Bound states of a network with five attractive vertices and two leads

The wires are BC, CD, CE, EG, FH, GI, IJ, IK of length 1; AB, CF, EH, IL, JM of length 2. Half-infinite leads start at D and M. A continuous ψ has the energy ∫ψ′² + Σαψ(vertex)², with α = −1 at I; α = −1/2 at A, B, F and J; α = 0 at C, E and K; α = 1 at H and L; α = 2 at G; α = 3 at D and M. Count the levels λ = −κ² below the continuum, and bound them.

Bounds on λ and κ are rounded outwards (lower ones down, upper ones up), and for the supersolution κ coth κℓ is rounded down and κ/sinh κℓ up. Percentages and factors come from the printed bounds, and are rounded up.

For given vertex values, named after the vertices, the least energy is approached with ψ linear on the wires and nearly constant on the leads:

B² + 7C²/2 + 4D² + 5E²/2 + F² + 4G² + 5H²/2 + 5I²/2 + J² + K² + 3L²/2 + 7M²/2 − AB − 2BC − 2CD − 2CE − CF − 2EG − EH − 2FH − 2GI − 2IJ − 2IK − IL − JM
= 4(D − C/4)² + (K − I)² + (3/2)(L − I/3)² + (7/2)(M − J/7)² + (13/14)(J − 14I/13)² + (10/39)(I − 39G/10)² + (1/10)(G − 10E)² + (B − A/2 − C)² − (1/4)(A + 2C)² + (13/4)(C − 4E/13 − 2F/13)² − (203/26)(E + 4F/203 + 13H/203)² + (188/203)(F − 201H/188)² + (277/188)H².

With two negative squares, there are exactly two negative levels.

Cutting every wire at its midpoint lowers all levels, and forcing ψ = 0 at a vertex's neighbours raises the lowest. Either way, each attractive vertex is left at the centre of a star, whose κ solves one equation.

vertex | cut star | pinned star
A | κ[tanh(κ)] = 1/2, κ ≤ 0.772 | unbound: Σ1/ℓ = 1/2 ≥ 1/2
B, F, J | κ[tanh(κ/2) + tanh(κ)] = 1/2, κ ≤ 0.602 | unbound: Σ1/ℓ = 3/2 ≥ 1/2
I | κ[3 tanh(κ/2) + tanh(κ)] = 1, κ ≤ 0.656 | unbound: Σ1/ℓ = 7/2 ≥ 1

So λ₁ ≥ −0.596. No pinned star binds, though the network does.

For given vertex values, the least energy plus κ²∫ψ² is a quadratic form. Its matrix Q has the diagonal α + κ×(leads) + Σκ coth κℓ and the off-diagonals −κ/sinh κℓ. At κ = 0.54, (κ coth κℓ, κ/sinh κℓ) is (1.095, 0.954) for ℓ = 1; (0.680, 0.415) for ℓ = 2. Rounded down and applied to (58, 25, 8, 2, 4, 5, 2, 3, 3, 3, 3, 1, 1), Q gives

A: 0.180×58 − 0.415×25 = 0.065
B: 1.275×25 − 0.415×58 − 0.954×8 = 0.173
C: 3.965×8 − 0.954×(25 + 2 + 4) − 0.415×5 = 0.071
D: 4.635×2 − 0.954×8 = 1.638
E: 2.870×4 − 0.954×(8 + 2) − 0.415×3 = 0.695
F: 1.275×5 − 0.415×8 − 0.954×3 = 0.193
G: 4.190×2 − 0.954×(4 + 3) = 1.702
H: 2.775×3 − 0.415×4 − 0.954×5 = 1.895
I: 2.965×3 − 0.954×(2 + 3 + 3) − 0.415×1 = 0.848
J: 1.275×3 − 0.954×3 − 0.415×1 = 0.548
K: 1.095×3 − 0.954×3 = 0.423
L: 1.680×1 − 0.415×3 = 0.435
M: 4.220×1 − 0.415×3 = 2.975

Such a positive vector with no negative row (a supersolution) makes Q positive semidefinite, so λ₁ ≥ −0.2916. In general Q has one negative pivot for each level below −κ². Take the pivots from A to M.

At κ = 0.534 they are 0.177, 0.292, 0.838, 3.54, 1.45, 0.735, 3.33, 0.663, 2.58, 0.918, 0.606, 1.51, 3.97, and at 0.533 the negative one is H's −0.25, so −0.2852 ≤ λ₁ ≤ −0.2840.
At κ = 0.0826 they are 0.0045, −53.6, 3.53, 3.80, 2.21, 0.921, 3.55, 1.21, 2.22, 0.558, 0.193, 0.462, 7.8×10⁻⁵, and at 0.0825 the negative ones are B's −54 and M's −0.0034, so −0.006823 ≤ λ₂ ≤ −0.006806.

Against those upper bounds, κ² of the deepest cut stars overstates the binding energies by at most a factor of 2.1 and a factor of 64, and the supersolution, with κ set just above the numerical ground state's, overstates the first by at most 2.7%.